Metropolis dynamics of an Ising chain with second-neighbour coupling

Each site of an infinite chain has a spin + or −. A configuration's weight has a factor 3/2 for each pair of equal neighbours, 1/2 for each equal pair at distance 2 and 4 for each + spin. Each site flips at the rate min(1, new weight/old weight). Bound the generator's gap Δ in equilibrium.

All bounds are rounded outwards (lower ones down, upper ones up), and the certificate's g − Σa is rounded down. The percentage width comes from the printed bounds, as does the percentage after “at least”, which is rounded down.

Minus the generator is H = Σhᵢ, where hᵢ flips site i (the dot), and is a projector times the sum g of its two rates:
context | + → − | − → + | g
++·++ | 4/9 | 1 | 13/9
++·+− −+·++ | 1/9 | 1 | 10/9
++·−+ +−·++ | 1 | 1 | 2
++·−− +−·+− −+·−+ −−·++ | 1/4 | 1 | 5/4
+−·−+ | 1 | 4/9 | 13/9
+−·−− −−·−+ | 9/16 | 1 | 25/16
−+·+− | 1/36 | 1 | 37/36
−+·−− −−·+− | 1/16 | 1 | 17/16
−−·−− | 9/64 | 1 | 73/64

Path coupling gives Δ ≥ κ if a one-site difference between two copies always heals faster, by κ, than it spreads. It spreads to a neighbour at the difference of that neighbour's two flip rates. The worst contexts, one for each net rate:
context | healing rate | spreading rates at offsets −2,−1,1,2 | net
+−−−·−−−+ | 73/64 | 5/9, 0, 0, 5/9 | 17/576
+++−·−+++ | 13/9 | 3/4, 0, 0, 3/4 | −1/18
++++·+++− | 13/9 | 1/3, 5/9, 5/9, 1/12 | −1/12
++++·+−−+ | 10/9 | 1/3, 5/9, 5/16, 0 | −13/144
++++·++++ | 13/9 | 1/3, 5/9, 5/9, 1/3 | −1/3
So it fails.

On 2 free sites (in parentheses) between fixed ones, the slowest blocks of H are
+−(++,+−,−+,−−)−− (and 1 more with this spectrum): [[20,−4,−16,0], [−64,100,0,−36], [−64,0,73,−9], [0,−64,−64,128]]/64, eigenvalues 0, 1.03, 1.34, 2.65
−+(++,+−,−+,−−)+−: [[8,−4,−4,0], [−36,45,0,−9], [−36,0,45,−9], [0,−36,−36,72]]/36, characteristic polynomial x(4x − 5)(36x² − 125x + 90), eigenvalues 0, 1.02, 5/4, 2.45
−+(++,+−,−+,−−)−− (and 1 more with this spectrum): [[40,−36,−4,0], [−144,153,0,−9], [−144,0,225,−81], [0,−144,−144,288]]/144, characteristic polynomial x(4608x³ − 22592x² + 33602x − 15645), eigenvalues 0, 1.01, 1.29, 2.60
−−(++,+−,−+,−−)−−: [[8,−4,−4,0], [−64,73,0,−9], [−64,0,73,−9], [0,−64,−64,128]]/64, characteristic polynomial x(64x − 73)(512x² − 1672x + 1161), eigenvalues 0, 1.00, 73/64, 2.26

On 3 free sites, the slowest blocks of H are
+−(+++,++−,+−+,+−−,−++,−+−,−−+,−−−)−− (and 1 more with this spectrum): [[736,−144,−16,0,−576,0,0,0], [−576,756,0,−36,0,−144,0,0], [−576,0,1476,−324,0,0,−576,0], [0,−576,−576,1476,0,0,0,−324], [−576,0,0,0,648,−36,−36,0], [0,−576,0,0,−576,1233,0,−81], [0,0,−256,0,−576,0,913,−81], [0,0,0,−576,0,−576,−576,1728]]/576, eigenvalues 0, 1.03, 1.10, 1.94, 2.07, …
−−(+++,++−,+−+,+−−,−++,−+−,−−+,−−−)−−: [[304,−144,−16,0,−144,0,0,0], [−576,648,0,−36,0,−36,0,0], [−576,0,1224,−324,0,0,−324,0], [0,−576,−576,1233,0,0,0,−81], [−576,0,0,0,648,−36,−36,0], [0,−576,0,0,−576,1233,0,−81], [0,0,−576,0,−576,0,1233,−81], [0,0,0,−576,0,−576,−576,1728]]/576, eigenvalues 0, 1.02, 1.07, 1.45, 2.15, …

A short certificate, checked exactly, is M = 0.5{h₁,h₂} + 0.5{h₂,h₃} + {h₁,h₃} + ΣᵢΣ_P aᵢ(P) g(P) Pᵢ ≥ 0, where h = Σg(P) P, with one projector P for each context:
context | g | a₁, a₂, a₃ | g − Σa
++·++ | 13/9 | 0.35, 0.08, 0.34 | 0.674
++·+− | 10/9 | 0.2, 0.15, 0.09 | 0.671
++·−+ | 2 | 0.63, 0.05, 0.65 | 0.67
++·−− | 5/4 | 0.4, 0, 0.18 | 0.67
+−·++ | 2 | 0.65, 0.06, 0.62 | 0.67
+−·+− | 5/4 | 0.5, −0.1, 0.18 | 0.67
+−·−+ | 13/9 | 0.4, 0, 0.37 | 0.674
+−·−− | 25/16 | 0.4, 0.15, 0.34 | 0.6725
−+·++ | 10/9 | 0.12, 0.2, 0.12 | 0.671
−+·+− | 37/36 | 0.2, 0.1, 0.05 | 0.677
−+·−+ | 5/4 | 0.2, −0.1, 0.48 | 0.67
−+·−− | 17/16 | 0.15, 0, 0.24 | 0.6725
−−·++ | 5/4 | 0.18, 0, 0.4 | 0.67
−−·+− | 17/16 | 0.26, 0, 0.13 | 0.6725
−−·−+ | 25/16 | 0.4, 0.2, 0.29 | 0.6725
−−·−− | 73/64 | 0.2, 0, 0.27 | 0.670625
The anticommutators have total weight 1 at each distance up to 2, as in H², and farther terms commute and have products ≥ 0. So the translates of M add up to at most H² − 0.67H, and Δ ≥ 0.67.

The transfer matrix on ++, +−, −+, −− is [[12,4,0,0], [0,0,8,6], [24,2,0,0], [0,0,16,3]]/4. From 4x⁴ − 15x³ + 5x² − 45x − 81 = 0 its top eigenvalue is 4.316, with left vector (1, 0.2571, 0.2194, 0.1081) and right (1, 1.316, 1.543, 1.730). Unrounded, these give P(+++) = 0.37292, P(++−) = 0.16360, P(+−+) = 0.09860, P(+−−) = 0.08295, P(−++) = 0.16360, P(−+−) = 0.01794, P(−−+) = 0.08295, P(−−−) = 0.01744.

Upper bounds. A test function Σₓe^(ikx)uₓ gives Δ ≤ f/S, its Dirichlet form over its variance, per site. Below, [w] is 1 where the string w occurs and 0 elsewhere. For u = spin at k = π/2, f sums probability × rate × |change|² over one direction of each move that contributes: +(−→+) 0.18155 × 1 × 4; −(−→+)+ 0.082946 × 1 × 4; +−(−→+)−+ 0.011909 × 4/9 × 4; +−(−→+)−− 0.0025046 × 1 × 4; −−(−→+)− 0.0030313 × 1 × 4. S is the Fourier sum of the covariances at all distances, and both come from unrounded values. The best few distinct bounds from each length of string, with k the best multiple of π/2 or π/3 for each u:
u | mean | covariance at distance 0, 1, … | k | S | f | Δ ≤
spin | 0.436 | 0.810, 0.0836, −0.176 | π/2 | 1.2485 | 1.1013 | 0.883
[++] | 0.537 | 0.249, 0.0851, −0.0287 | π/3 | 0.417 | 0.462 | 1.11
[+−] | 0.182 | 0.149, −0.0330, −0.0232 | π/2 | 0.211 | 0.275 | 1.31
[+++] | 0.373 | 0.234, 0.120, 0.0411 | π/3 | 0.363 | 0.523 | 1.45
[++−] | 0.164 | 0.137, −0.0268, −0.0268 | π/2 | 0.208 | 0.282 | 1.36
[+++−] | 0.114 | 0.101, −0.0129, −0.0129, −0.0129 | π/3 | 0.1314 | 0.2362 | 1.80
Optimizing u on 3, 4, 5, 7, 9 sites (4, 8, 16, 64, 256 parameters, 1 s) gives Δ ≤ 0.842, 0.838, 0.8312, 0.8310, 0.8310 at k = 7π/16.

Lower bounds. Let εₘ be the least nonzero level of m consecutive terms with the worst fixed boundary. Terms more than 2 apart commute, so their products are ≥ 0, and ‖h‖ ≤ 2. Squaring the block and adding its translates, as Knabe did, then gives Δ ≥ (mεₘ − 2² × 2)/(m − 2), which no length below makes positive. More flexibly, a semidefinite program makes Σᵢⱼhᵢhⱼ/(m − |i − j|) − γΣhᵢ/m + Y⊗1 − 1⊗Y ≥ 0 on the block, where Y acts on the excited states of m − 1 terms, within each class of strings that they connect. Over all translates Y cancels and only distant products are missing, so H² ≥ γH and Δ ≥ γ.
m | largest matrix | εₘ ≥ | that boundary | unknowns in Y | γ | seconds
3 | 8 | 1.018 | −−…−− | 96 | 0.700 | 0.09
4 | 16 | 0.9800 | −−…−− | 448 | 0.740 | 0.2
5 | 32 | 0.9877 | −−…−− | 1920 | 0.815 | 3
6 | 64 | 0.9438 | −−…−− | 7936 | 0.8261 | 87
7 | 128 | 0.9459 | −+…−− | – | not run | 0.1
8 | 256 | 0.9150 | ++…++ | – | not run | 0.4

What mattered at m = 5. Each version of that inequality is limited by a worst block state (uncertified), whose products at distance 0, 1, … add up to about the best γ, in units of its energy. With Y = 0 it has 24.2, 0.2, 51.2, 0.2, 24.2% of its energy on successive terms, whereas Y forces equal shares.
version | % of its energy in the leading contexts | products by distance | γ
Y = 0 | ++·++: 38.0, ++·−+: 19.5, +−·++: 19.5, ++·−−: 4.9, the rest: 18.1 | 1.615, −0.022, −0.937, 0.006, 0.008 | 0.669
no products beyond distance 2 | ++·++: 32, ++·−+: 18, +−·++: 18, ++·−−: 6, the rest: 26 | 1.580, −0.085, −0.773 | 0.721
full | ++·++: 33, ++·−+: 19, +−·++: 19, ++·−−: 5, the rest: 24 | 1.598, −0.088, −0.714, 0.009, 0.011 | 0.815

So 0.8261 ≤ Δ ≤ 0.8310, a width of 0.59% of the upper bound. The level ε₈ exceeds Δ by at least 10%.